Bazley's bounds for two electrons on a sphere around a magnetic monopole

Two electrons on a sphere that is pierced evenly by three flux quanta have H = ½(π₁² + π₂²) + V, with V = 20/r along the chord r, for unit radius. For a radius of 20 bohr the energy is E/400 hartree. The π are kinetic momenta, every Landau level is kept, and there is no Zeeman term. E is the lowest level with total angular momentum 0, whose states are spatially antisymmetric.

Bounds are rounded outwards (lower ones down, upper ones up). Gaps come from the printed numbers.

Write the state as f(r) times the free state in the lowest Landau level. On f, H = 3/2 + K + V, and means ⟨…⟩ have the weight r⁷ on [0, 2]. Here Krᵏ = ¼k(k + 8) rᵏ − k(k + 6) rᵏ⁻², so Kr² = −16 + 5r² and Kr⁴ = −40r² + 12r⁴. ⟨Krᵏ⟩ = 0 and ⟨r⟩ = 16/9 give ⟨r⁻¹⟩ = 4/7, ⟨r²⟩ = 16/5, ⟨r³⟩ = 64/11, ⟨r⁴⟩ = 32/3, ⟨r⁵⟩ = 256/13, ⟨r⁶⟩ = 256/7, ⟨r⁷⟩ = 1024/15, ⟨r⁸⟩ = 128 and ⟨r⁹⟩ = 4096/17.

K has eigenfunctions f₀ = 1, f₁ = 1 − (5/16)r² and f₂ = 1 − (3/4)r² + (21/160)r⁴, at 0, 5 and 12, and ⟨f₁²⟩ = ⟨1 − (5/8)r² + (25/256)r⁴⟩ = 1 − 2 + 25/24 = 1/24 and ⟨f₂²⟩ = ⟨1 − (3/2)r² + (33/40)r⁴ − (63/320)r⁶ + (441/25600)r⁸⟩ = 1 − 24/5 + 44/5 − 36/5 + 441/200 = 1/200. If P projects on the first n, Schwarz's inequality gives Bazley's V ≥ P(PV⁻¹P)⁻¹P. K plus this smaller operator is an n × n matrix with all other levels untouched, so its levels are lower bounds. V⁻¹ = r/20 needs
⟨f₀|r|f₀⟩ = ⟨r⟩ = 16/9
⟨f₀|r|f₁⟩ = ⟨r − (5/16)r³⟩ = 16/9 − 20/11 = −4/99
⟨f₁|r|f₁⟩ = ⟨r − (5/8)r³ + (25/256)r⁵⟩ = 16/9 − 40/11 + 25/13 = 83/1287
⟨f₀|r|f₂⟩ = ⟨r − (3/4)r³ + (21/160)r⁵⟩ = 16/9 − 48/11 + 168/65 = −8/6435
⟨f₁|r|f₂⟩ = ⟨r − (17/16)r³ + (117/320)r⁵ − (21/512)r⁷⟩ = 16/9 − 68/11 + 36/5 − 14/5 = −2/495
⟨f₂|r|f₂⟩ = ⟨r − (3/2)r³ + (33/40)r⁵ − (63/320)r⁷ + (441/25600)r⁹⟩ = 16/9 − 96/11 + 1056/65 − 336/25 + 1764/425 = 3964/546975.
Normalized, V⁻¹ ≈ [[0.08889, −0.009897, −0.0008791], [−0.009897, 0.07739, −0.01400], [−0.0008791, −0.01400, 0.07247]], which is inverted before rounding.
n = 1 gives the level 20/(16/9) ≈ 11.250, but f₁ stays at 5, so only E − 3/2 ≥ 5.
For n = 2, inverting and adding K gives [[11.4125, 1.4595], [1.4595, 18.1083]], with lowest eigenvalue 14.7604 − √(3.3479² + 1.4595²) ≈ 11.108 < 12, so E − 3/2 ≥ 11.108.
For n = 3, inverting and adding K gives [[11.426, 1.540, 0.436], [1.540, 18.597, 2.645], [0.436, 2.645, 26.315]], with lowest eigenvalue 11.108 < 21, so E − 3/2 ≥ 11.108.

From above, ⟨1/r − (5/16)r⟩ = 4/7 − 5/9 = 1/63 and ⟨1/r − (5/8)r + (25/256)r³⟩ = 4/7 − 10/9 + 25/44 = 79/2772 give the Ritz matrix [[11.4286, 1.5552], [1.5552, 18.6797]], with lowest eigenvalue 15.05415 − √(3.62555² + 1.5552²) ≈ 11.109. Here are the bounds on E − 3/2, with gaps relative to V's shift of this level, about 11.1.
n | lower | upper | gap
1 | 5.000 | 11.429 | 58%
2 | 11.10820 | 11.10908 | 0.0079%
4 | 11.10825704 | 11.10825792 | 7.9×10⁻⁶%
8 | 11.108257453 | 11.108257490 | 3.3×10⁻⁷%
16 | 11.10825747897 | 11.10825747949 | 4.7×10⁻⁹%
Even functions miss the cusp f′(0)/f(0) = 20/7. Inner projections and Rayleigh–Ritz on 6 powers of r, odd ones included (20 ms), give 11.10825747940 ≤ E − 3/2 ≤ 11.10825747942. Altogether 12.60825747940 ≤ E ≤ 12.60825747942.